Torsional levels of methoxyacetonitrile

Let φ be the C–C–O–C dihedral angle of methoxyacetonitrile (SMILES COCC#N). In cm⁻¹, on 2π-periodic functions,

H = −(d/dφ)F(d/dφ) + V, F = 1.62 + 0.51 cos φ + 0.37 cos 2φ + 0.14 cos 3φ,
V = 742 − 44 cos φ + 297 cos 2φ + 536 cos 3φ + 4 cos 4φ − 16 cos 5φ.

V was fitted to MP2/def2-TZVP energies along a relaxed scan (rms error 7 cm⁻¹), and F to the inverse reduced moment of inertia; the rounded numbers define H. Let E₀ < E₁ < … be the levels whose states are even in φ. Bound the ground level E₀ and the spacings above it, and find what they prove about the shape of methoxyacetonitrile. All claims are about this model, not about experiment.

Bounds, including derived ones, the tabulated min U and any figure marked "at least" or "at most", are rounded outwards (lower ones down, upper ones up). Percentages come from the printed numbers.

Between 0° and 180°, V peaks at 0° (1519.0) and 126° (1182.6). The well at 65° has V = 0.886 and V″ = 5774.56, so its harmonic quantum is √(2·1.45786·5774.56) = 129.757 and its harmonic ground level 65.765. The well at 180° has V = 567.000 and V″ = 3128.00, so its harmonic quantum is √(2·1.34000·3128.00) = 91.559 and its harmonic ground level 612.780.

For any S(φ), Barta's inequality with exp S gives E₀ ≥ min U, where U = V − (FS′)′ − FS′². A cosine series S makes U a polynomial in cos φ, whose minimum is checked by Sturm's theorem.

S = 14.6 cos φ − 8.9 cos 2φ gives U ≈ 380.5 + 305.2 cos φ + 366.8 cos 2φ + 188.0 cos 3φ + 223.2 cos 4φ − 22.5 cos 5φ + 11.1 cos 6φ + 11.1 cos 7φ, with the minima 43.6 at 65° and 50.6 at 135°.

S = 12.323 cos φ − 8.61 cos 2φ − 1.904 cos 3φ gives a U with the minima 65.011 at 60°, 65.023 at 72° and 527 at 180°.

S = 14.1879 cos φ − 9.8994 cos 2φ − 1.383 cos 3φ − 0.17392 cos 4φ gives a U with the minima 65.134 at 59°, 65.131 at 71° and 65.132 at 115°.

cosines in S | best min U found | distance to the upper bound 65.502877, relative to the zero-point energy 64.6 | time
1 | 0.8 | 100% | 60 ms
2 | 43.5 | 34% | 100 ms
3 | 65.01 | 0.76% | 200 ms
4 | 65.13 | 0.58% | 200 ms
6 | 65.465 | 0.059% | 400 ms
8 | 65.4993 | 0.0055% | 700 ms
12 | 65.50277 | 0.00017% | 1.6 s

Excited levels need another argument. Keep cos mφ for m ≤ M. Within the omitted waves H ≥ 1.24m², and only the first 5 of them couple back, so a finite matrix bounds every level from below. That floor passes E₅ only from m ≈ √(612.1/1.24) = 22.2. The upper ends are Ritz values, and the results after this table use M = 48. Rows that would repeat the one above are left out.

M | E₀ | E₅ | time
12 | [−10, 70] | [317, 805] | 10 ms
18 | [65.05, 65.64] | [477, 613] | 20 ms
24 | [65.5023, 65.5035] | [545, 613] | 20 ms
30 | [65.502875, 65.502878] | [612.112571, 612.112572] | 30 ms
36 | [65.502876, 65.502877] | [612.112571, 612.112572] | 30 ms

In this table Barta's bound with 4 cosines is passed at M = 24. The lowest harmonic level, 65.765, is too high by at least 0.26.

With E₁ in [192.1612, 192.1613], the spacing E₁ − E₀ is 126.65 to 126.66. The same truncation works in the other sector, where the bounds are subtracted before rounding. Among sin mφ, the lowest level is at most 5×10⁻⁹ above E₀. E₀ is about 1117.1 below the lowest peak, at 126°.

Which levels belong to the well at 180°? A Ritz vector's residual, over the certified distance to the neighbouring levels, bounds the error in any probability (Davis–Kahan), here by 9×10⁻⁶. The weights from 126° to 180°, with its symmetric images, are:

level | energy | weight
E₀ | [65.502876, 65.502877] | ≤ 0.001
E₁ | [192.1612, 192.1613] | ≤ 0.001
E₂ | [315.6188, 315.6189] | ≤ 0.001
E₃ | [435.6754, 435.6755] | ≤ 0.001
E₄ | [552.0902, 552.0903] | ≤ 0.001
E₅ | [612.112571, 612.112572] | ≥ 0.999

So E₅ is the first of these levels to lie mostly in that range, and it is below the well's rim, 1182.6. That conformer of methoxyacetonitrile is 546.60 to 546.61 cm⁻¹ above the ground level. Against the well at 65°, the minima alone would say 566.11, and the harmonic levels 547.02.

Gaps and ratios use the printed bounds unless stated. Intermediate decimals and uncertified values are each rounded from full precision, but the harmonic levels and the differences between wells use the printed ones.